Moment hierarchy for a compass-type model on the doubly decorated body-centred cubic lattice, K = (−1, −1)

Spins 1/2 with Pauli matrices σ = (X, Y, Z) sit on the infinite body-centred cubic lattice with two extra sites in a row on every bond. Its 3D cell has nine sites (A, B1 to B8), and B5(0,0,−1) is B5 shifted by (0,0,−1) cells. Each cell's twelve bonds form two symmetry classes:
class 1, K₁ = −1: x-bonds A–B2, A–B5, A–B6, A–B7; y-bonds A–B1, A–B3, A–B4, A–B8 (making eight-arm stars)
class 2, K₂ = −1: z-bonds B1–B5(0,0,−1), B2–B4(1,0,0), B3–B6(0,−1,0), B7–B8(−1,−1,−1) (making dimers)
H = Σ K σᵞᵢσᵞⱼ counts each bond once. Here γ is the bond's own axis. Bound the ground-state energy per site, e.

Bounds and proved ranges are rounded outwards (lower ends down, upper ends up). Gaps and percentages come from the printed numbers.

Let k₁, k₂ be the means of ⟨σᵞσᵞ⟩ over each class. Then e = −(8/9)k₁ − (4/9)k₂. A symmetry that permutes the bonds' axes permutes X, Y and Z with them, by a rotation that includes time reversal if the permutation is odd. Squares give a first bound. Products are symmetrized, so that anticommuting strings cancel, and a string outside H is bounded by ±1.
Call A site 0 and B2, B5, B6, B7, B1, B3, B4, B8 sites 1 to 8, with T₁ = X₀X₁+X₀X₂+X₀X₃+X₀X₄+Y₀Y₅+Y₀Y₆+Y₀Y₇+Y₀Y₈. For V = −5.7 + T₁,
  0 ≤ V² = 32.49 − 11.4 T₁ + T₁².
On average T₁ = 8k₁ and T₁² ≤ 32, so −91.2 k₁ ≥ −64.49.
Call B1 site 0 and A, B5(0,0,−1) sites 1 to 2, with T₁ = Y₀Y₁ and T₂ = Z₀Z₂. For V = −1.4 + T₁ + T₂,
  0 ≤ V² = 1.96 − 2.8 T₁ − 2.8 T₂ + T₁² + 2T₁T₂ + T₂².
On average T₁ = k₁, T₂ = k₂, T₁² = 1, T₁T₂ = 0 and T₂² = 1, so −2.8 k₁ − 2.8 k₂ ≥ −3.96.
Multiplying by 0.004873 and 10/63 and adding gives e ≥ −0.94284 + R, with the remainder R = −0.00003 k₁ (rounded away from zero). Since k₁ ≤ 1, R ≥ −0.00003. So e ≥ −0.9429.

Any state bounds e from above. These repeat a unit along the given cell vectors, perhaps with commuting or disjoint gates on top, so that interval arithmetic can evaluate them on the infinite lattice.
optimized unit | repeated by | e ≤
nine unentangled spins | (1,0,0) (0,1,0) (0,0,1) | −0.6666
nine spins with 12 commuting gates exp(−iθSᶻSᶻ), one a bond, in local axes | (1,0,0) (0,1,0) (0,0,1) | −0.7698
one 16-site and one 11-site cluster | (1,1,−1) (1,0,1) (0,1,1) | −0.7722
one 16-site and one 11-site cluster joined by three 4-site and one 2-site gate | (1,1,−1) (1,0,1) (0,1,1) | −0.7844

The matrix ⟨P†Q⟩ over any list of operators is positive semidefinite in every state. A ground state averaged over symmetries keeps its energy, so entries can be equated under translations and 48 point operations, and many vanish or coincide by spin symmetries and time reversal. Optimizing over the remaining entries, or moments, is a semidefinite program, whose dual certificate is verified in interval arithmetic. Lists are centred on A and B1, with 1 included, and reach is the sum of an operator's sites' distances from the centre, in bonds. For example, with A, B2, B1, B5 as sites 0 to 3, the matrix's real part includes
P \ Q | X₀ | X₁ | X₃ | iZ₀Y₂
X₀ | 1 | k₁ | k₁ | k₁
X₁ | k₁ | 1 | ⟨X₁X₃⟩ | 0
X₃ | k₁ | ⟨X₁X₃⟩ | 1 | 0
iZ₀Y₂ | k₁ | 0 | 0 | 1

rung | operators added (how many at each centre) | moments | e ≥ | relative gap to −0.7844 | uncertified k₁, k₂ | seconds
1 | X, Y, Z to reach 1 (27+9); H's own bond strings to reach 1 (8+2) | 3 | −0.9429 | 20% | 0.71, 0.71 | <0.1
2 | X, Y, Z to reach 6 (489+543); H's own bond strings to reach 11 (192+192) | 279 | −0.9429 | 20% | 0.71, 0.71 | 1
3 | other Pauli strings on bonds to reach 11 (1536+1536) | 283 | −0.8381 | 6.8% | 0.57, 0.75 | 1
4 | products of spins two steps apart to reach 6 (900+711) | 507 | −0.8379 | 6.8% | 0.57, 0.75 | 2
5 | three-spin products to reach 8 (1188+1755) | 618 | −0.8095 | 3.2% | 0.56, 0.70 | 4
6 | products of spins two steps apart to reach 10 (3852+3528); three-spin products to reach 11 (7236+2133) | 1075 | −0.8091 | 3.1% | 0.56, 0.70 | 15
Three-spin products live on connected triples.

Starting from rung 5's −0.8095, each group of operators is either dropped or extended by one shell, and the extensions' gains were used to choose rung 6:
operators | e ≥ if dropped | next reach (how many) | moments | e ≥ if extended
X, Y, Z | −0.8098 | not run | – | –
H's own bond strings | −0.8141 | not run | – | –
other Pauli strings on bonds | −0.8098 | not run | – | –
products of spins two steps apart | −0.8108 | 8 (2916+1215) | 745 | −0.8093
three-spin products | −0.8379 | 9 (2700+2133) | 683 | −0.8094
Dropping three-spin products costs most, 0.0284 or 113% of that rung's gap. Adding other Pauli strings on bonds gained 0.1048 at first, but only 0.0003 of that is lost by dropping them now.

Rung 6 raises the −0.9429 worked out above to −0.8091, with a separate certificate that isn't printed. So −0.8091 ≤ e ≤ −0.7844, which is 0.1178 to 0.1425 below the unentangled state's −0.6666. Diagonalizing 9 sites with periods (1,0,0) (0,1,0) (0,0,1) gives an uncertified −0.7698, which the upper bound rules out for the infinite lattice. Minimizing and maximizing a mean under rung 5 and e ≤ −0.7844 bounds it too.
symmetry-averaged mean | rung 6, uncertified | best trial state | proved range
k₁ | 0.562 | 0.571 | 0.462 to 0.643
k₂ | 0.697 | 0.623 | 0.479 to 0.840

At other values of K₂, rung 5 and a state with commuting gates, its repeating unit and angles chosen afresh for each row, give these bounds, beside the rung's uncertified means:
K₂ | e ≥ | e ≤ | relative gap | k₁ | k₂
−1.75 | −1.0655 | −1.0031 | 6.2% | 0.48 | 0.82
−1.5 | −0.9763 | −0.9167 | 6.5% | 0.51 | 0.79
−1.25 | −0.8905 | −0.8388 | 6.2% | 0.53 | 0.75
−0.75 | −0.7369 | −0.7114 | 3.6% | 0.60 | 0.60
−0.5 | −0.6784 | −0.6666 | 1.8% | 0.65 | 0.44
0 | −0.6286 | −0.6285 | 0.016% | 0.71 | 0.00